The critical coupling of a well with an algebraic tail on the half-line

A particle on the half-line x > 0, with ψ(0) = 0, has H = p² − λv, with ħ = 1, v = y³(1 − y) and y = 1/(1 + x²). Enclose the coupling λ₁ above which it has a negative level.

Bounds are rounded outwards (lower ones down, upper ones up), and β is rounded up. Gaps and percentages come from the rounded numbers as printed.

Writing ψ = xf(x) makes f a radial function in 3 dimensions, with ∇²f = f″ + 2f′/x and weight x². Below, f, g, h and both sides of the rule for −∇² carry an unwritten factor √y, which gives the zero-energy decay. Let G invert f ↦ −∇²f; here −∇² takes yⁿ to (4n + 2)[(n + 3/2)yⁿ⁺² − nyⁿ⁺¹]. Then 1/λ₁ is the top eigenvalue of the positive Birman–Schwinger operator K = Gv. The trace of K is ∫xv dx = 1/12, so λ₁ ≥ 12.

For f > 0 and g = Kf, −∇²g = vf, so Barta's inequality and the Rayleigh quotient of g give inf f/g ≤ λ₁ ≤ ∫vfg/∫vg². Integrals use ∫yⁿ⁺¹/∫yⁿ = (2n − 1)/(2(n + 1)) with that factor squared and the weight, in units of ∫y².

With f = 1, vf = y³ − y⁴ and g = (1/35)h, where h = 2 + y − y².
  (2 − y)(1 + y)(f/g − 140/9) = 35/9 − 140y/9 + 140y²/9 = (140/9)(y − 1/2)² ≥ 0
  ∫vfh = 1 − 5/16 − 7/16 + 21/128 = 53/128
  ∫vh² = 2 − 49/32 + 21/128 + 99/256 − 429/4096 = 3747/4096
So λ₁ ≥ 140/9 > 15.55555 and λ₁ ≤ 35·(53/128)/(3747/4096) = 59360/3747 < 15.84201.

By the trace, K's other eigenvalues are at most 1/12 − 3747/59360 ≤ 0.021 = β. This f has ∫vf² = 1/2 − 5/16 = 3/16, and Temple's inequality for K gives λ₁ ≥ (∫vfg − β∫vf²)/(∫vg² − β∫vfg) = (53/4480 − 0.021·(3/16))/(3747/5017600 − 0.021·(53/4480)) > 15.83849.

So 15.83849 ≤ λ₁ ≤ 15.84201, a gap of 0.022% of λ₁ itself. Numerically (uncertified) λ₁ ≈ 15.841614. On the same scale the lower bounds 12.00000, 15.55555 and 15.83849 miss it by 24%, 1.8% and 0.020%, and the upper by 0.0025%.